Lower bounds from spin-reflection positivity for an acyclic C₁₂H₁₄ non-Kekulé diradical in the Pariser–Parr–Pople model

The molecule is C₁₂H₁₄, with the SMILES [CH2]C=C(C(=C)C=C)C(=C)C([CH2])=C. Its 12 carbons, numbered in that order, have one π orbital each, and the 11 bonds are 1–2–3–4–5, 6–7, 8–9, 10–11, 3–8, 4–6, 8–10 and 10–12. The Hamiltonian is H = −t Σ hᵢⱼ + U Σ nᵢ↑nᵢ↓ + Σ Vᵢⱼ(nᵢ − 1)(nⱼ − 1), where hᵢⱼ = Σσ (c†ᵢσ cⱼσ + h.c.) hops along a bond. Here t = 2.4 eV and U = 11.26 eV. The geometry is idealized as flat, with bonds of 1.4 Å and 120° angles; 1–2–3–8, 2–3–4–5, 2–3–8–9, 3–4–6–7 and 3–8–10–11 are trans. The last sum has each pair of atoms once. At r Å apart, Vᵢⱼ is Ohno's form U/√(1 + (Ur/14.4)²) rounded to 0.01 eV, which at the shortest distances gives 7.59 eV at 1.40 Å, 5.25 eV at 2.425 Å and 4.68 eV at 2.80 Å.

E(M) is the lowest energy of this finite lattice model with 12 π electrons and Sᶻ = M, that is, with total spin at least M. We certify these energies and the spin gap.

Bounds are rounded outwards (lower ones down, upper ones up), unless marked ≈. Differences and percentages come from the printed numbers, and errors marked < are rounded up.

Atoms 1, 3, 5, 6, 9 and 10 form one sublattice, against six in the other, and we start from half the difference, M = 0. Exchange particles and holes for the down spins, with a sign on one sublattice. A state becomes a 924×924 matrix W, indexed by the occupations a of six up electrons and b of six down holes. H acts as L(W) = TW + WT + D∘W, where T is the spinless hopping, ∘ multiplies entries, and D(a, b) = ½Σᵢⱼ Vᵢⱼ(aᵢ − bᵢ)(aⱼ − bⱼ) with Vᵢᵢ = 11.26 eV. Moving one electron from atom 1 to 2 costs D = 11.26 − 7.59 = 3.67 eV. The matrix V has no eigenvalue below 1.69 eV, so the cross term −a·Vb is minus a Gram matrix.

Replacing a Hermitian W by |W| can't raise that term and changes no other, so some lowest state has W₀ ⪰ 0 (Lieb). If W ≻ 0 and L(W) ⪰ eW, then E(0) tr(W₀W) = tr(W₀L(W)) ≥ e tr(W₀W). This matrix form of Barta's bound needs only 924×924 factorizations for 853,776 amplitudes. The Hückel levels are ±5.422, ±4.200, ±3.131, ±2.018, ±1.565 and 0 (twice) eV. W = 1 has L(W) = 2T, so the lowest six give e ≈ 2×(−16.336) = −32.672 eV. The best determinant found gives −21.67612 eV and a converged Lanczos vector −23.15703 eV. Errors below are measured from the latter, as shares of the correlation energy between the two, 1.48091 eV.

The matrix exp(−βT) is a projected spin-density-wave state, and multiplying its entries by exp(−gD), a Jastrow factor, keeps it positive (β and g are in 1/eV). With tr W² = 1 and δ = 10⁻⁷ added to the diagonal, the largest e and the Rayleigh quotient bracket E(0) (a dash is below −100):

β | g = 0 | g = 0.02 | g = 0.05 | g = 0.07 | g = 0.1
0.3 | [−33.0, −20.8] | [−25.8, −20.5] | [−25.1, −19.9] | [−25.4, −19.4] | [−25.9, −18.5]
0.5 | [–, −21.9] | [−68, −22.22] | [−26.5, −22.30] | [−24.15, −22.17] | [−24.9, −21.7]
0.7 | [–, −21.7] | [–, −22.29] | [−41, −22.72] | [−26.7, −22.80] | [−25.0, −22.65]
1.5 | [–, −21.0] | [–, −21.7] | [−70, −22.52] | [−50, −22.82] | [−36, −22.97]
3 | [–, −20.7] | [–, −21.5] | [−95, −22.38] | [−87, −22.71] | [−81, −22.90]
10 | [–, −20.7] | [–, −21.5] | [–, −22.37] | [–, −22.70] | [–, −22.89]

The best lower bound here, at β = 0.5 and g = 0.07, errs by 67%, and the best upper bound, at β = 1.5 and g = 0.1, by 13%. The latter state's own lower bound is worse than that of W = 1. Lanczos vectors grown from W = 1 needn't be positive, so δ is tuned for their lower bounds.

steps | least eigenvalue of W | δ | E(0) ≥ | error | E(0) ≤ | error
4 | −0.03 | 0.1 | −27.86 | 318% | −18.668 | 303%
8 | −0.009 | 0.03 | −24.79 | 110% | −22.656 | 34%
12 | −0.008 | 0.1 | −26.27 | 210% | −23.110 | 3.2%
16 | −8×10⁻⁴ | 0.01 | −24.94 | 120% | −23.1534 | 0.25%
24 | −7×10⁻⁵ | 0.001 | −23.50 | 23% | −23.15700 | 0.0020%
32 | −7×10⁻⁶ | 3×10⁻⁵ | −23.199 | 2.8% | −23.15703 | <0.0007%

After 104 Lanczos steps, W's eigenvalues begin 0.646, 0.632, 0.156, 0.147 and 0.134, and eight of the 924 are below 10⁻⁷. With δ = 10⁻⁹ it proves −23.15705 ≤ E(0) ≤ −23.15703 eV, in 11 s. Other sectors go the same way.

M | size of W | free electrons | E(M) ≥ | E(M) ≤ | E(M) − E(M − 1)
0 | 924 | −32.672 | −23.1571 | −23.1570 | –
1 | 792 | −32.672 | −23.0856 | −23.0855 | [0.0714, 0.0716]
2 | 495 | −29.542 | −20.7716 | −20.7715 | [2.3139, 2.3141]
3 | 220 | −25.506 | −17.9240 | −17.9239 | [2.8475, 2.8477]
4 | 66 | −19.244 | −13.4825 | −13.4824 | [4.4414, 4.4416]
5 | 12 | −10.844 | −7.4361 | −7.4360 | [6.0463, 6.0465]
6 | 1 | 0.000 | 0.0000 | 0.0000 | [7.4360, 7.4361]

So the ground state is a singlet, and the lowest state of higher spin is 0.0714 to 0.0716 eV above it, against 0.000 eV for free electrons.